Two bosons in a row of four wells, in one dimension

Two bosons (ħ = m = 1) move in the continuum on the whole line, in the potential v(x) = −2.5 exp(−(x + 4.5)²) − 2.5 exp(−(x + 1.5)²) − 3 exp(−(x − 1.5)²) − 3 exp(−(x − 4.5)²). They have the Gaussian repulsion w(r) = 4 exp(−r²). E is the lowest level, and E′ the second level.

Bounds, including those on v, orbital energies and Onsager's cost, are rounded outwards (lower ones down, upper ones up). Tabulated gaps come from the printed numbers.

Cutting the line at ±9 with Neumann conditions can only lower E, and v ≥ −0.001 outside. With one or two particles out there, their repulsion dropped and the rest bounded as below, the energy is at least −2.023 − 0.001 = −2.024 or −2 × 0.001 = −0.002. So a lower bound for |x| < 9 holds on the whole line, up to −2.024.

Inside the cuts, orbitals 1 to 6 have energies of at least −2.023, −1.937, −1.636, −1.531, −0.585, −0.345. Dropping w gives E ≥ −2 × 2.023 = −4.046.

Onsager: w is positive definite, so the two particles with countercharges 0.3, 0.3, 0.4 and 0.4 at −4.5, −1.5, 1.5 and 4.5 have energy ≥ 0, self-terms included. In place of their repulsion, v gains 0.3w(|x + 4.5|) + 0.3w(|x + 1.5|) + 0.4w(|x − 1.5|) + 0.4w(|x − 4.5|), at a cost of ½(2 + 0.3² + 0.3² + 0.4² + 0.4²)w(0) + 0.37w(3) + 0.24w(6) + 0.12w(9) ≤ 5.001. The new levels inside the cuts give E ≥ −2 × 0.853 − 5.001 = −6.707, worse than dropping w.

A preliminary trial state gives E ≤ −3.92. Bazley's inequality w ≥ P[P(w + c)⁻¹P]⁻¹P − c holds for any projection P and shift c > 0. If P keeps the orbital products with energy under the cutoff −3.92 + c, all others stay at or above −3.92, and a finite matrix gives the bound. For the orbitals (1,1) alone, ⟨w⟩ ≈ 1.356 would become 1/2.508 − 0.2 ≈ 0.199 at c = 0.2. The cutoff −3.72 keeps (1,1), (1,2) and (2,2), where 1/(w + 0.2) ≈ [[2.508, −0.357, −1.949], [−0.357, 0.713, 0.450], [−1.949, 0.450, 2.621]]. From unrounded entries and orbital energies, H becomes [[−3.3003, 0.0339, 0.6974], [0.0339, −2.5843, −0.2453], [0.6974, −0.2453, −3.1312]], which gives −3.945. The best trial state's main configurations in the first eight orbitals have these uncertified weights.
orbitals | energy | in that matrix's lowest state | in the best trial state
(1,1) | −2 × 2.023 = −4.046 | 0.5340 | 0.5267
(2,2) | −2 × 1.937 = −3.874 | 0.4467 | 0.4451
(1,2) | −2.023 − 1.937 = −3.960 | 0.0192 | 0.0194
(1,5) | −2.023 − 0.585 = −2.608 | left out | 0.0049
(1,3) | −2.023 − 1.636 = −3.659 | left out | 0.0014
(1,4) | −2.023 − 1.531 = −3.554 | left out | 0.0007
(1,6) | −2.023 − 0.345 = −2.368 | left out | 0.0005
all others | – | 0.0001 | 0.0013

Rayleigh–Ritz with walls at ±9 gives upper bounds, and gaps are relative to w's effect, 0.124.
c | cutoff | Neumann states | lower | upper | gap | time
0.2 | −3.72 | 3 | −3.945 | −3.897 | 39% | 50 ms
0.7 | −3.22 | 8 | −3.933 | −3.899 | 27% | 50 ms
2 | −1.92 | 20 | −3.9241 | −3.9177 | 5.2% | 50 ms
5 | 1.08 | 96 | −3.92257 | −3.92220 | 0.30% | 70 ms
10 | 6.08 | 232 | −3.922454 | −3.922385 | 0.056% | 0.13 s
30 | 26.08 | 764 | −3.9224440 | −3.9224413 | 0.0022% | 1.2 s
With fewer states, Neumann cuts at ±5 give −4.313 inside but only −4.697 outside, and walls there give −3.548. Neumann cuts at ±7 give −3.924 inside and −2.030 outside, and walls there give −3.921. Altogether −3.9224440 ≤ E ≤ −3.9224413. Even without w, the enclosures of the orbital energies would leave a gap of 1.1×10⁻⁶.

The same method encloses the other states.
state | bound without w (inside the cuts) | main orbitals and weight | lower | upper | minus E
second level | −3.960 | (1,3), 96% | −3.649593 | −3.649578 | [0.2728483, 0.2728660]
third level | −3.874 | (2,3), 84% | −3.5660381 | −3.5660300 | [0.3564032, 0.3564140]

Other repulsions give:
w | E | E′ − E
0.4 exp(−r²) | [−3.98086, −3.98085] | [0.25782, 0.25785]
exp(−r²) | [−3.95858, −3.95857] | [0.30006, 0.30008]
2 exp(−r²) | [−3.94225, −3.94224] | [0.28864, 0.28866]
6 exp(−r²) | [−3.90796, −3.90795] | [0.26070, 0.26072]